Raising a lower bound a few operators at a time: 6 electrons in 4 orbitals of formyl chloride with its C–Cl bond stretched to 4.10 Å

Formyl chloride (CHClO, SMILES O=CCl), with its C–Cl bond stretched from 1.74 to 4.10 Å. Bond lengths in Å: O–C 1.18. We keep 6 electrons in 4 atom-centred combinations of RHF/6-31G orbitals, and freeze the other 26. They are 1 = s(Cl), 2 = p(O), 3 = sp(C), 4 = p(Cl→C).

Let a_p and b_p remove an up and a down electron from orbital p, and E_pq = a_p†a_q + b_p†b_q. Then H = Σ h_pq E_pq + ½ Σ (pq|rs) (E_pq E_rs − δ_qr E_ps) is defined by these rounded integrals, with h_pq = h_qp and (pq|rs) = (qp|rs) = (rs|pq). Any others are set to zero. That can drop small repulsion integrals. With that and the rounding, this H is only a model of the active space. Energies are in millihartree.
h11 = −2521, h22 = −1866, h33 = −1644, h44 = −1856, h12 = 2, h14 = −52, h23 = 159, h24 = −5, h34 = −10
(11|11) = 573, (11|22) = 108, (11|33) = 139, (11|44) = 498, (22|22) = 842, (22|33) = 366, (22|44) = 118, (33|33) = 666, (33|44) = 156, (44|44) = 479
(14|14) = 106, (23|23) = 4, (34|34) = 2
(11|14) = −5, (11|24) = −4, (11|34) = −5, (22|14) = 11, (22|23) = 11, (22|24) = −6, (22|34) = −8, (33|13) = −2, (33|14) = 19, (33|23) = 2, (33|34) = −13, (44|14) = 4, (44|24) = −3, (44|34) = −4
(13|14) = −2

E₀ is the lowest energy of this finite-basis H for 6 electrons with total spin 0. ⟨H⟩ is linear in the moments γ_pq = ⟨E_pq⟩ and Γ(pq|rs) = ⟨E_pq E_rs⟩ − δ_qr γ_ps, the spin-free one- and two-electron reduced density matrices (RDMs). As H is real, we can take the state to be real, with γ_pq = γ_qp and Γ(pq|rs) = Γ(rs|pq) = Γ(qp|sr). Minimizing ⟨H⟩ over all values of the moments that meet a chosen set of necessary conditions is a semidefinite program, and gives a lower bound (the variational 2-RDM method, or bootstrap).

Our operators are the excitations E_pq, the triplet excitations M_pq = √6 b_p†a_q, the singlet pairs S_pq = b_q a_p + b_p a_q, the triplet pairs T_pq = √6 a_q a_p, the hole pairs S† and T†, and c_p = √2 a_p and c†. The square roots only clear fractions. Averaging a state over all directions of its spin leaves γ and Γ unchanged, so we always do so, for trial states too. Then γ and Γ determine the averages of our operators' products. Normal ordering gives
⟨E_pq†E_rs⟩ = δ_pr γ_qs + Γ(qp|rs)
⟨M_pq†M_rs⟩ = 3δ_pr γ_qs − Γ(qp|rs) − 2Γ(qs|rp)
⟨S_pq†S_rs⟩ = Γ(pr|qs) + Γ(ps|qr)
⟨T_pq†T_rs⟩ = Γ(pr|qs) − Γ(ps|qr)
For holes, add 2δ_pq w_rs + 2δ_rs w_pq − δ_ps w_rq − δ_rq w_ps to each Γ(pq|rs), where w = δ − γ.

The N-representability conditions that we impose are:
- Sum rules, two for the number of electrons and one for the total spin: R = Σ γ_pp − 6, R_pq = Σ_r Γ(pq|rr) − 5γ_pq and V_pq = Σ_r Γ(pr|rq) + γ_pq are zero.
- Box bounds: 0 ≤ γ_pp ≤ 2, 0 ≤ Γ(pp|qq) ≤ 4, and any other γ is within ±1 and Γ within ±2.
- ⟨A†A⟩ ≥ 0 for each single operator A above.
- The square O†O has ⟨O†O⟩ ≥ 0 for every real combination O of the operators in a chosen basis, so that their moment matrix ⟨A†B⟩ is positive semidefinite. It has a block for each type of operator, and the constant 1 counts as type E. Complete blocks give the P (S, T), Q (S†, T†) and G (E, M) conditions. With only two holes, Q alone would already be exact.

This H is small enough to diagonalize, so we do that first. To make a trial state, we take the main kets of the exact lowest state, and optimize and round their amplitudes. This trial state, which we don't normalize, gives an upper bound. In its kets, pq creates the singlet pair a_p†b_q† + a_q†b_p†, and pp creates a_p†b_p†.
ψ = 50|11 22 34⟩ + 46|11 22 44⟩ − 44|11 23 44⟩ + 34|11 24 33⟩ + 16|11 33 44⟩ + 8|11 22 33⟩
Its energy is U ≈ −8315.394. The orbitals hold 2.00, 1.51, 1.04 and 1.45 electrons. By the gap we mean U minus the lower bound, and by a gain or loss a rise or fall of the lower bound. We also solve with complete blocks beforehand, and use that bound and E₀ to judge our progress and decide when to stop.

We start with these operators in the basis:
Complete blocks: S, T
The bound is then −8633.

At each step we look for single operators or small groups that would rule out the current minimizer, and shortlist them, mainly by cheap estimates that use ψ. We try each candidate by solving again, and keep the one that raises the bound most per operator. Those that we show or work through are picked afterwards: the winner, and a sample that favours large gains and violations. Choices are made before rounding, and ties or very near ties are broken arbitrarily. Gains, losses and computed bounds follow from the rounded gaps, so a very small gain or loss shows as zero. Moments, matrix entries, weights and other diagnostics are each rounded from unrounded values, so they can disagree in the last digits, or show as zero when small. Numbers are computed in floating point unless they are called proved. Proved bounds are rounded outwards, and the windows between them come from the printed numbers. By the minimizer we mean the optimal moments, taken near their analytic centre if they aren't unique.

The dual solution is a certificate: it writes ⟨H⟩ as the bound plus nonnegative terms, such as weighted squares. A term's slack is its value in ψ, so the slacks add up to the gap and show where the bound, or ψ, falls short. In a tight certificate, an operator's square can therefore have a large weight only if the operator nearly annihilates ψ. A certificate's split into squares isn't unique, so squares that we quote in different places can come from different splits. If a square averages to −v at the minimizer, forcing it up to zero should raise the bound by about kv²/2, where k is its stiffness. A new operator often gains more than that, since it allows other squares too. One extra solve gives the stiffness of every square: 1/k = gᵀ(∇²Φ)⁻¹g, where g is the gradient of that average with respect to the independent moments, and Φ = −μ Σ log det is the interior-point solver's barrier, summed over the blocks and scalar inequalities, at the central path's point with μ = gap/200. These estimates can be a poor guide, so we leave them out at steps where box bounds account for much of the gap.

Step 1. The gap is 318. We try 22 candidates, and show 12.
Slack in each block or other part of the certificate, leaving out any that rounds to zero: box bounds 33, single operators 30, S 235, T 20.
Terms with most slack, taking at most one from each block: the square of S44 + 0.87 S11 + 0.2 S24 + 0.16 S34 + … with weight 28 has 159; 46(2 + Γ(11|23)) has 32.
(a) The minimizer has Γ(14|14) = −1.52 (0.00 in ψ; coefficient 106 in ⟨H⟩, counting every term with this moment), γ11 = 2, γ44 = 1.58, Γ(11|44) = 3.16 and Γ(14|41) = −1.58. For O = M14 − 0.9 M41,
⟨O†O⟩ = [3γ44 − 2Γ(11|44) − Γ(14|41)] + 0.81[3γ11 − 2Γ(11|44) − Γ(14|41)] + 5.4Γ(14|14) = 0.00 + 1.02 − 8.21 = −7.19, against 1.3 in ψ.
Adding M14 and M41 would give the enlarged matrix the lowest eigenvalue −4.0, whose eigenvector's square has stiffness 19, which suggests a gain of 152. They gain 111.
(b) For O = E14 + 0.9 E41,
⟨O†O⟩ = [γ44 + Γ(14|41)] + 0.81[γ11 + Γ(14|41)] + 1.8Γ(14|14) = 0.00 + 0.34 − 2.74 = −2.40, against 0.44 in ψ.
Adding E14 and E41 would give eigenvalue −1.3 and stiffness 170, so we expect 144. They gain 111.
(c) The minimizer has Γ(11|11) = 2 and Γ(44|44) = 1.16. For O = S11† + S44†,
⟨O†O⟩ = [4 − 4γ11 + 2Γ(11|11)] + [4 − 4γ44 + 2Γ(44|44)] + 4Γ(14|14) = 0.00 + 0.00 − 6.08 = −6.08, against 0.02 in ψ.
Adding S11† and S44† would give eigenvalue −3.0 and stiffness 71, so we expect 320, except that a gain can't exceed the gap. They gain 117.
Gains from other candidates: E14 and E33 → 22; M11 and M14 → 33; M11 and M41 → 23; M12, M21 and M31 → 11; M14 and M44 → 21; S11† and S14† → 33; S11†, S14† and S44† → 141; S23† and S33† → 29; T13† and T24† → 11.
We keep S11† and S44†. The new certificate has S44† in the square of S44† + 0.34 S11†, with weight 74, and its cross terms with S44† supply 102 of the coefficient 106 of Γ(14|14) in ⟨H⟩.

Step 2. The gap is 201.0. We try 23 candidates, and show 9.
(a) The minimizer has Γ(12|31) = 2 (0.65 in ψ; coefficient 0 in ⟨H⟩) and Γ(11|23) = −2 (−1.30 in ψ; coefficient 0 in ⟨H⟩). For A = T12† and B = T13†,
⟨A†A⟩ = 6 − 3γ11 − 3γ22 + Γ(11|22) − Γ(12|21) = 0
⟨A†B⟩ = −3γ23 + Γ(11|23) − Γ(12|31) = −1.40, ⟨B†B⟩ = 6 − 3γ11 − 3γ33 + Γ(11|33) − Γ(13|31) = 0
So O = A + B has ⟨O†O⟩ = −2.8, against 0 in ψ.
Adding T12† and T13† gains 72.2.
(b) The minimizer has Γ(11|14) = 1.00 (0.00 in ψ; coefficient −10 in ⟨H⟩), γ11 = 2, γ14 = −0.09, γ44 = 1.06, Γ(11|11) = 2, Γ(11|44) = 2.12 and Γ(14|41) = −1.06. For O = S11† − S14†,
⟨O†O⟩ = [4 − 4γ11 + 2Γ(11|11)] + [2 − γ11 − γ44 + Γ(11|44) + Γ(14|41)] − 2[2Γ(11|14) − 2γ14] = 0.00 + 0.00 − 4.36 = −4.36, against 0 in ψ.
Adding S14† gains 24.2.
(c) The minimizer has Γ(11|12) = 1.13 (0.00 in ψ; coefficient 0 in ⟨H⟩). For A = S11† and B = S12†,
⟨A†A⟩ = 4 − 4γ11 + 2Γ(11|11) = 0
⟨A†B⟩ = −2γ12 + 2Γ(11|12) = 2.45, ⟨B†B⟩ = 2 − γ11 − γ22 + Γ(11|22) + Γ(12|21) = 0
So O = A − B has ⟨O†O⟩ = −4.9, against 0 in ψ.
Adding S12† gains 5.9.
Gains from other candidates: E21 and E31 → 56.3; M11 and M23 → 28.4; M24 and M34 → 36.3; S24† → 5.9; T24† and T34† → 72.2; c2† and c3† → 69.5.
We keep T12† and T13†.

Step 3. The gap is 128.8. We try 23 candidates, and show 9.
Slack by part: single operators 37, S 72, S† 1, T 19.
(a) The minimizer has Γ(11|14) = 1.24 (0.00 in ψ; coefficient −10 in ⟨H⟩), γ11 = 2, Γ(11|11) = 2, Γ(11|44) = 3.10 and Γ(14|41) = −1.55. For O = M11 + 0.8 M41,
⟨O†O⟩ = [3γ11 − 3Γ(11|11)] + 0.64[3γ11 − 2Γ(11|44) − Γ(14|41)] − 4.8Γ(11|14) = 0.00 + 0.86 − 5.95 = −5.09, against 1.0 in ψ.
Adding M11 and M41 would give eigenvalue −3.1 and stiffness 26, so we expect 125. They gain 24.6.
(b) The minimizer has Γ(11|12) = 0.64 (0.00 in ψ; coefficient 0 in ⟨H⟩), γ12 = −0.58 (0.00 in ψ; coefficient 4 in ⟨H⟩), γ22 = 1.44, Γ(11|22) = 2.88 and Γ(12|21) = −1.44. For O = S11† − S12†,
⟨O†O⟩ = [4 − 4γ11 + 2Γ(11|11)] + [2 − γ11 − γ22 + Γ(11|22) + Γ(12|21)] − 2[2Γ(11|12) − 2γ12] = 0.00 + 0.00 − 4.88 = −4.88, against 0 in ψ.
Adding S12† would give eigenvalue −2.6 and stiffness 2.2, so we expect 7.4. It gains 4.9.
(c) The minimizer has γ14 = 0.08 and γ44 = 1.55. For O = S11† − S14†,
⟨O†O⟩ = [4 − 4γ11 + 2Γ(11|11)] + [2 − γ11 − γ44 + Γ(11|44) + Γ(14|41)] − 2[2Γ(11|14) − 2γ14] = 0.00 + 0.00 − 4.64 = −4.64, against 0 in ψ.
Adding S14† would give eigenvalue −2.3 and stiffness 28, so we expect 74. It gains 26.7.
Gains from other candidates: E11, E14 and E33 → 42.5; M11, M12 and M14 → 24.3; M11, M14 and M24 → 24.1; S13† → 3.2; T23† → 1.9; T24† → 8.6.
We keep S14†, which puts a singlet pair into s(Cl) and p(Cl→C). Since S14† puts an electron into the nearly full s(Cl), it nearly annihilates ψ, and its square averages to about 0 there. The new certificate has S14† in the square of S14† − 0.05 S11† + …, with weight 189.

Step 4. The gap is 102.1. We try 22 candidates.
The off-diagonal moments that lower the minimizer's energy most, relative to ψ, are γ14 = 0.60 (0.00 in ψ; coefficient −104 in ⟨H⟩), γ23 = −0.73 (−0.65 in ψ; coefficient 318 in ⟨H⟩), Γ(14|41) = −1.53 (−1.45 in ψ; coefficient 106 in ⟨H⟩) and Γ(11|24) = 1.79 (0.89 in ψ; coefficient −8 in ⟨H⟩).
As a check, we then solve for each operator not yet in block S†, with these gains: S12† → 7.0; S13† → 3.3; S22† → 3.9; S23† → 5.4; S24† → 7.7; S33† → 1.5; S34† → 3.9.
And for each not yet in block T†: T14† → 1.3; T23† → 6.9; T24† → 17.9; T34† → 18.2.
The best of these is also the best of our candidates. We keep T34†, which puts a triplet pair into sp(C) and p(Cl→C).

Step 5. The gap is 83.9. We try 22 candidates, and show 7.
Terms with most slack: the square of S33† with weight 40 has 25; the square of S33 − 0.53 S34 − 0.32 S22 − 0.31 S24 + … with weight 14 has 14.
The minimizer has Γ(14|24) = 0.80 (0.00 in ψ; coefficient 0 in ⟨H⟩), γ11 = 2, γ22 = 1.42, γ44 = 1.55, Γ(11|22) = 2.84, Γ(12|21) = −1.42 and Γ(44|44) = 1.10. For O = S12† − S44†,
⟨O†O⟩ = [2 − γ11 − γ22 + Γ(11|22) + Γ(12|21)] + [4 − 4γ44 + 2Γ(44|44)] − 4Γ(14|24) = 0.00 + 0.00 − 3.20 = −3.20, against 0.02 in ψ.
Adding S12† would give eigenvalue −1.7 and stiffness 5.9, so we expect 8.5. It gains 3.7.
Other candidates:
add | lowest eigenvector of the enlarged matrix | eigenvalue −v | eigenvector's square in ψ | k | kv²/2 | gain
E14, E42 | 0.8 E14 − 0.6 E42 | −0.60 | 0.26 | 30 | 5.4 | 3.7
S13† | 0.7 S13† + 0.7 S44† + 0.2 S11† − 0.03 S14† | −1.3 | 0.01 | 8.5 | 7.2 | 3.8
S22† | 0.7 S22† + 0.6 S44† + 0.3 S11† − 0.2 S14† | −2.0 | 0.08 | 1.4 | 2.8 | 3.2
S23† | 0.8 S44† − 0.6 S23† + 0.1 S11† + … | −1.4 | 0.12 | 3.0 | 2.9 | 4.4
S24† | 0.7 S24† + 0.5 S11† − 0.5 S14† + 0.2 S44† | −1.7 | 0.15 | 7.2 | 10 | 5.3
T14† | 0.7 T14† − 0.6 T34† + 0.3 T13† − 0.2 T12† | −0.84 | 0 | 4.0 | 1.4 | 1.5
We keep S24†, which puts a singlet pair into p(O) and p(Cl→C).

Step 6. The gap is 78.6. We try 22 candidates, and show 6.
The minimizer has Γ(24|34) = 0.92 (0.05 in ψ; coefficient 0 in ⟨H⟩) and Γ(14|34) = −0.55 (0.00 in ψ; coefficient 0 in ⟨H⟩). For A = M43, B = M14 and C = M24,
⟨A†A⟩ = 3γ33 − 2Γ(33|44) − Γ(34|43) = 0.10
⟨A†B⟩ = −3Γ(14|34) = 1.65, ⟨B†B⟩ = 3γ44 − 2Γ(11|44) − Γ(14|41) = 0
⟨A†C⟩ = −3Γ(24|34) = −2.77, ⟨B†C⟩ = −2Γ(12|44) − Γ(14|42) = 1.35, ⟨C†C⟩ = 3γ44 − 2Γ(22|44) − Γ(24|42) = 1.72
So O = A − 0.8B + 0.8C has ⟨O†O⟩ = −7.6, against 0.91 in ψ.
Adding M14, M24 and M43 would give eigenvalue −3.3 and stiffness 1.0, so we expect 5.4. They gain 4.5.
Other candidates:
add | eigenvector | −v | in ψ | k | kv²/2 | gain
M11, M12 | 0.7 M11 + 0.7 M12 | −2.8 | 0 | 0.68 | 2.7 | 1.6
M14, M32, M42 | 0.6 M14 + 0.6 M42 + 0.5 M32 | −2.9 | 0.19 | 3.0 | 13 | 5.9
S22† | 0.7 S22† + 0.6 S44† + 0.3 S24† − 0.04 S14† + … | −2.1 | 0.01 | 1.3 | 2.9 | 4.1
S12† | 0.7 S12† − 0.5 S11† − 0.4 S44† − 0.1 S24† + … | −2.4 | <0.01 | 2.9 | 8.4 | 4.1
T14† | 0.7 T14† − 0.6 T34† + 0.4 T12† − 0.1 T13† | −0.86 | 0 | 2.8 | 1.0 | 1.0
We keep S22†, which puts a singlet pair into p(O).

Step 7. The gap is 74.5. We try 22 candidates, and show 10.
Off the diagonal, the energy is lowered most by γ23 = −0.77 (−0.65 in ψ; coefficient 318 in ⟨H⟩), Γ(14|41) = −1.57 (−1.45 in ψ; coefficient 106 in ⟨H⟩), γ14 = 0.07 (0.00 in ψ; coefficient −104 in ⟨H⟩) and Γ(14|33) = −0.17 (0.00 in ψ; coefficient 38 in ⟨H⟩).
The minimizer has γ24 = 0.15 (0.44 in ψ; coefficient −10 in ⟨H⟩). For A = T23† and B = T34†,
⟨A†A⟩ = 6 − 3γ22 − 3γ33 + Γ(22|33) − Γ(23|32) = 0
⟨A†B⟩ = 3γ24 + Γ(23|34) − Γ(24|33) = −1.08, ⟨B†B⟩ = 6 − 3γ33 − 3γ44 + Γ(33|44) − Γ(34|43) = 0
So O = A + B has ⟨O†O⟩ = −2.2, against 0 in ψ.
Adding T23† would give eigenvalue −1.6 and stiffness 1.7, so we expect 2.2. It gains 2.6.
Other candidates:
add | eigenvector | −v | in ψ | k | kv²/2 | gain
E14, E42 | 0.8 E14 − 0.6 E42 | −0.60 | 0.26 | 28 | 5.0 | 2.4
M12, M43 | 0.7 M12 − 0.7 M43 | −0.70 | 0.24 | 8.1 | 2.0 | 2.1
M14, M32, M42 | 0.7 M14 + 0.6 M42 + 0.4 M32 | −2.8 | 0.17 | 2.3 | 9.0 | 3.2
M24, M34, M41 | 0.6 M41 + 0.6 M24 − 0.5 M34 | −2.4 | 0.69 | 2.3 | 6.6 | 3.2
S12† | 0.7 S12† − 0.6 S44† − 0.2 S11† − 0.2 S24† + … | −1.8 | <0.01 | 7.4 | 12 | 4.2
S13† | 0.7 S13† + 0.6 S44† + 0.2 S11† + 0.2 S24† + … | −1.2 | 0.01 | 7.8 | 5.6 | 4.0
S33† | 0.7 S33† − 0.5 S44† + 0.4 S24† − 0.3 S22† + … | −0.47 | 0.048 | 32 | 3.5 | 6.8
T24† | 0.7 T13† − 0.7 T24† | −0.34 | 0 | 5.3 | 0.3 | 0.3
c2†, c3†, c4† | 0.7 c3† + 0.6 c4† − 0.5 c2† | −0.28 | 0.082 | 69 | 2.7 | 2.9
We keep S33†, which puts a singlet pair into sp(C).

Step 8. The gap is 67.7. We try 23 candidates, and show 8.
Slack by part: box bounds 1, single operators 16, S 30, S† 10, T 11.
The minimizer has γ12 = −0.51 (0.00 in ψ; coefficient 4 in ⟨H⟩). For A = T13† and B = T23†,
⟨A†A⟩ = 6 − 3γ11 − 3γ33 + Γ(11|33) − Γ(13|31) = 0
⟨A†B⟩ = −3γ12 + Γ(12|33) − Γ(13|32) = 1.47, ⟨B†B⟩ = 6 − 3γ22 − 3γ33 + Γ(22|33) − Γ(23|32) = 0
So O = A − B has ⟨O†O⟩ = −2.9, against 0 in ψ.
Adding T23† would give eigenvalue −2.0 and stiffness 1.0, so we expect 2.0. It gains 1.5.
Other candidates:
add | eigenvector | −v | in ψ | k | kv²/2 | gain
E11, E33, E42 | 0.7 E33 − 0.6 E42 − 0.3 E11 | −0.88 | 0.33 | 16 | 6.2 | 4.3
M11, M23 | 0.7 M11 − 0.7 M23 | −0.51 | 0.31 | 24 | 3.1 | 2.6
M13, M23, M43 | 0.7 M23 + 0.6 M43 − 0.5 M13 | −2.3 | 0.18 | 2.2 | 5.8 | 6.2
M22, M32 | 0.7 M32 − 0.7 M22 | −0.74 | 0.094 | 25 | 6.8 | 6.0
S12† | 0.7 S12† − 0.5 S44† + 0.3 S14† − 0.3 S11† + … | −1.9 | <0.01 | 7.7 | 14 | 5.9
S23† | 0.7 S33† − 0.6 S23† − 0.3 S24† + 0.2 S44† + … | −1.2 | 0.10 | 53 | 38 | 44.4
c1†, c2†, c3† | 0.7 c1† − 0.6 c2† + 0.4 c3† | −0.62 | 0.018 | 11 | 2.1 | 0.9
We keep S23†, which puts a singlet pair into p(O) and sp(C). The operator S23† − 0.7 S33† puts an electron into the bonding combination of p(O) and sp(C), φ2 − 0.7φ3 (where φ_p is orbital p), which already holds 1.96 electrons. So its square averages to only 0.041 in ψ, against 0.57 for S23† alone. The new certificate has S23† in the square of S23† − 0.75 S33† − 0.48 S22† + 0.25 S24† + …, with weight 48, and its cross terms with S23† supply 240 of the coefficient 318 of γ23 in ⟨H⟩.

Step 9. The gap is 23.33. We try 22 candidates, and show 10.
Slack by part: S 16.1, S† 2.3, T 4.9.
Terms with most slack: the square of S23 + 0.56 S22 + 0.54 S33 + 0.35 S13 + … with weight 20 has 8; the square of T34 + 0.91 T24 − 0.23 T23 + 0.18 T12 + … with weight 11 has 4.1.
add | eigenvector | −v | in ψ | k | kv²/2 | gain
E13, E43 | 0.9 E13 + 0.5 E43 | −0.59 | 0.24 | 39 | 6.8 | 6.59
E14, E42 | 0.9 E14 − 0.5 E42 | −0.42 | 0.18 | 59 | 5.2 | 2.91
M11, M24, M41 | 0.6 M11 + 0.6 M24 + 0.6 M41 | −1.7 | 0.84 | 5.7 | 8.2 | 4.62
M14, M33, M42 | 0.7 M14 + 0.6 M42 − 0.4 M33 | −2.7 | 0.25 | 4.6 | 17 | 5.32
M14, M42 | 0.8 M14 + 0.6 M42 | −1.6 | 0.40 | 5.9 | 7.6 | 2.92
S12† | 0.7 S12† − 0.6 S44† + 0.2 S22† − 0.2 S14† + … | −1.6 | <0.01 | 19 | 24 | 4.36
S13†, S34† | 0.6 S13† + 0.5 S34† − 0.3 S11† + 0.3 S44† + … | −1.5 | 0.01 | 13 | 15 | 15.43
S34† | 0.6 S34† + 0.6 S23† + 0.5 S44† − 0.2 S11† + … | −0.73 | 0.016 | 13 | 3.5 | 5.85
T23† | 0.7 T23† + 0.7 T12† − 0.1 T13† − 0.1 T34† | −1.2 | 0 | 1.6 | 1.2 | 1.41
T24† | 0.7 T13† − 0.7 T24† | −1.8 | 0 | 1.8 | 2.9 | 1.87
We keep S13† and S34†. The operator S34† + 1.1 S23† puts an electron into the combination of orbitals φ4 + 1.1φ2, which already holds 1.92 electrons. So its square averages to only 0.0008 in ψ, against 0.73 for S34† alone. The new certificate has S34† in the square of S34† + 0.49 S23† + 0.45 S33† − 0.04 S11† + …, with weight 22, and its cross terms with S34† supply −3.9 of the coefficient −4 of Γ(13|14) in ⟨H⟩.

Step 10. The gap is 7.90. We try 22 candidates, and show 8.
add | eigenvector | −v | in ψ | k | kv²/2 | gain
1, E12 | E12 + 0.3 | −0.082 | 0.071 | 300 | 1.0 | 1.23
M11, M12 | 0.7 M11 − 0.7 M12 | −0.76 | 0 | 0.87 | 0.25 | 0.15
M12, M13 | 0.7 M13 + 0.7 M12 | −0.056 | 0 | 1900 | 3.0 | 3.91
M13, M33 | M13 + 0.2 M33 | −0.12 | 0.10 | 150 | 1.1 | 1.45
S12† | 0.7 S12† − 0.6 S22† + 0.3 S11† − 0.2 S44† + … | −1.4 | <0.01 | 1.7 | 1.7 | 6.13
T14†, T23† | 0.7 T23† + 0.7 T14† − 0.1 T13† + … | −1.7 | 0 | 0.30 | 0.43 | 2.49
c1†, c2† | 0.9 c1† − 0.4 c2† | −0.14 | 0.087 | 130 | 1.3 | 1.26
c1†, c3†, c4† | 0.8 c1† + 0.5 c4† + 0.4 c3† | −0.16 | 0.038 | 420 | 5.4 | 2.47
We keep S12†, which puts a singlet pair into s(Cl) and p(O). Since S12† puts an electron into the nearly full s(Cl), it nearly annihilates ψ, and its square averages to about 0 there. The new certificate has S12† in the square of S12† − 0.18 S13† + 0.03 S14† + …, with weight 452, and its cross terms with S12† supply 163 of the coefficient 318 of γ23 in ⟨H⟩.

Step 11. The gap is 1.771. We try 22 candidates, and show 8.
Terms with most slack: the square of T24 + 0.8 T34 − 0.66 T23 with weight 3.8 has 1.46; the square of S13† − 0.76 S11† − 0.47 S33† − 0.44 S44† + … with weight 113 has 0.31.
(a) The minimizer has Γ(12|41) = −0.54 (−0.44 in ψ; coefficient 0 in ⟨H⟩), γ22 = 1.51, γ24 = 0.44, γ44 = 1.44, Γ(12|21) = −1.51 and Γ(14|41) = −1.44. For O = E12 + E14,
⟨O†O⟩ = [γ22 + Γ(12|21)] + [γ44 + Γ(14|41)] + 2[γ24 + Γ(12|41)] = 0.000 + 0.000 − 0.200 = −0.200, against 0 in ψ.
Adding E12 and E14 would give eigenvalue −0.10 and stiffness 18, so we expect 0.090. They gain 0.098.
(b) The minimizer has Γ(24|33) = 0.46 (0.56 in ψ; coefficient 0 in ⟨H⟩) and Γ(23|34) = −0.68 (−0.77 in ψ; coefficient 0 in ⟨H⟩). For A = T23† and B = T34†,
⟨A†A⟩ = 6 − 3γ22 − 3γ33 + Γ(22|33) − Γ(23|32) = 0
⟨A†B⟩ = 3γ24 + Γ(23|34) − Γ(24|33) = 0.19, ⟨B†B⟩ = 6 − 3γ33 − 3γ44 + Γ(33|44) − Γ(34|43) = 0
So O = A − B has ⟨O†O⟩ = −0.38, against 0 in ψ.
Adding T23† would give eigenvalue −0.21 and stiffness 1.1, so we expect 0.024. It gains 0.100.
(c) The minimizer has Γ(13|41) = −0.51 (−0.62 in ψ; coefficient −4 in ⟨H⟩), γ33 = 1.04, γ34 = 0.61 and Γ(13|31) = −1.04. For O = E13 − E14,
⟨O†O⟩ = [γ33 + Γ(13|31)] + [γ44 + Γ(14|41)] − 2[γ34 + Γ(13|41)] = 0.00 + 0.00 − 0.20 = −0.20, against 0 in ψ.
Adding E13 and E14 would give eigenvalue −0.10 and stiffness 27, so we expect 0.14. They gain 0.094.
Gains from other candidates: E21 and E41 → 0.003; M11, M24 and M34 → 1.432; M11 and M43 → 0.070; M22, M34 and M43 → 0.048; T14† → 1.627.
We keep T14†, which puts a triplet pair into s(Cl) and p(Cl→C).

With 14 operators added, the bound is −8315.538 and the gap is 0.144. We stop here, because little is left to gain in this way.

Completing every block, which gives all of P, Q and G, would leave a gap of 0.144. Adding the T1 and T2 conditions as well, ⟨O†O + OO†⟩ ≥ 0 for every cubic O, would leave 0.144.

To see which of the first 10 choices still matter, we take each out of the final basis in turn:
operators | gain when added | loss if removed now
S11†, S44† | 117 | 183.9
T12†, T13† | 72.2 | 12.59
S14† | 26.7 | 5.50
T34† | 18.2 | 9.21
S24† | 5.3 | 5.81
S22† | 4.1 | 31.2
S33† | 6.8 | 47.3
S23† | 44.4 | 40.8
S13†, S34† | 15.43 | 17.47
S12† | 6.13 | 6.43

A cheaper search takes the candidate with the highest score per operator at each step, without trying the others. Let −v be the lowest eigenvalue that the candidate's block would have at the minimizer, and s the average in ψ of that eigenvector's square. To offset the factors √6, we divide the violations in blocks M, T and T† by 3 before comparing them. From the same start, each score picks up to 13 operators, and stops sooner if it finds no candidate that fits. These are its picks, and the gap after each:
By the violation v: S11† and S14† → 285.2; S44† → 176.8; S24† → 165.7; S22† → 164.6; S12† → 160.0; S13† → 132.2; S33† → 116.5; S23† → 25.79; S34† → 13.32; E14, E22 and E33 → 4.20.
By the relative violation v/(v + s): E12 and E13 → 310; E14 → 309; E21 → 303; E41 → 159.4; E31 → 131.4; E24 → 116.2; E23 → 103.9; E34 → 97.7; E22 → 90.0; E11 → 76.1; E33 → 50.1; E43 → 43.3.
By their product v²/(v + s): S11† and S14† → 285.2; S44† → 176.8; S24† → 165.7; S22† → 164.6; S12† → 160.0; S13† → 132.2; S33† → 116.5; S23† → 25.79; S34† → 13.32; T12† and T34† → 11.18; T13† → 1.771.
The search above left 1.771 after 13 operators.

For a proof in whole numbers, we take the conditions that we chose, and leave out operators or split blocks wherever that loses little. We then search for whole numbers near their sum-of-squares certificate for 20⟨H⟩, by lattice reduction and simulated annealing, having found nothing good enough for 10⟨H⟩. Each Gram matrix Z below is given by its lower triangle. It is positive semidefinite, since in Gaussian elimination every pivot is positive, and so Σ Z_AB ⟨A†B⟩ ≥ 0.

S14†: 14906
S11†: −120 10233
S12†: 180 −20 8976
S13†: 440 20 −1720 7466
S22†: 0 0 −20 0 4738
S44†: −30 530 0 0 0 3893
S24†: −20 0 40 0 160 190 3206
S23†: 0 0 20 −20 −1610 0 430 2936
S33†: 0 0 0 0 20 10 0 −1700 2038
S34†: 20 −20 0 120 0 470 −1720 220 380 1786
Pivots: 14906, 10232, 8974, 7121, 4738, 3866, 3191, 2315, 800, 1.5

T14†: 25897
T13†: 50 20927
T12†: −40 0 10489
T34†: 0 −80 0 10488
Pivots: 25897, 20927, 10489, 10488

Sum rules: 67349 R − 23651 R11 + 40 R12 − 40 R13 + 360 R14 + 6346 R22 + 3440 R23 − 440 R24 − 1962 R33 − 1180 R34 − 7192 R44 + 8915 V11 + 40 V12 − 40 V13 − 80 V14 − 7402 V22 + 3440 V23 − 440 V24 + 4546 V33 − 860 V34 + 4196 V44
Subtract the averages of all these from 20⟨H⟩. For example, these coefficients of 20⟨H⟩ split as follows:
γ23: 6360 = 20120 (S†) − 13760 (sum rules)
γ34: −400 = −5140 (S†) − 300 (T†) + 5040 (sum rules)
Γ(11|34): −200 = 880 (S†) + 100 (T†) − 1180 (sum rules)
Γ(14|41): 2120 = 14906 (S†) − 25897 (T†) + 13111 (sum rules)
Γ(22|34): −320 = 860 (S†) − 1180 (sum rules)
The remainder is −164872 − 720γ11, which by the box bounds is at least −166312.
So E₀ ≥ −166312/20. The computed bound was −8315.538, so this shorter proof gives up 0.062.

With the trial state, we have proved −8315.600 ≤ E₀ ≤ −8315.393, a window of 0.207. Our earlier diagonalization gave E₀ ≈ −8315.538, so the lower bound is off by 0.062 and the upper by 0.145.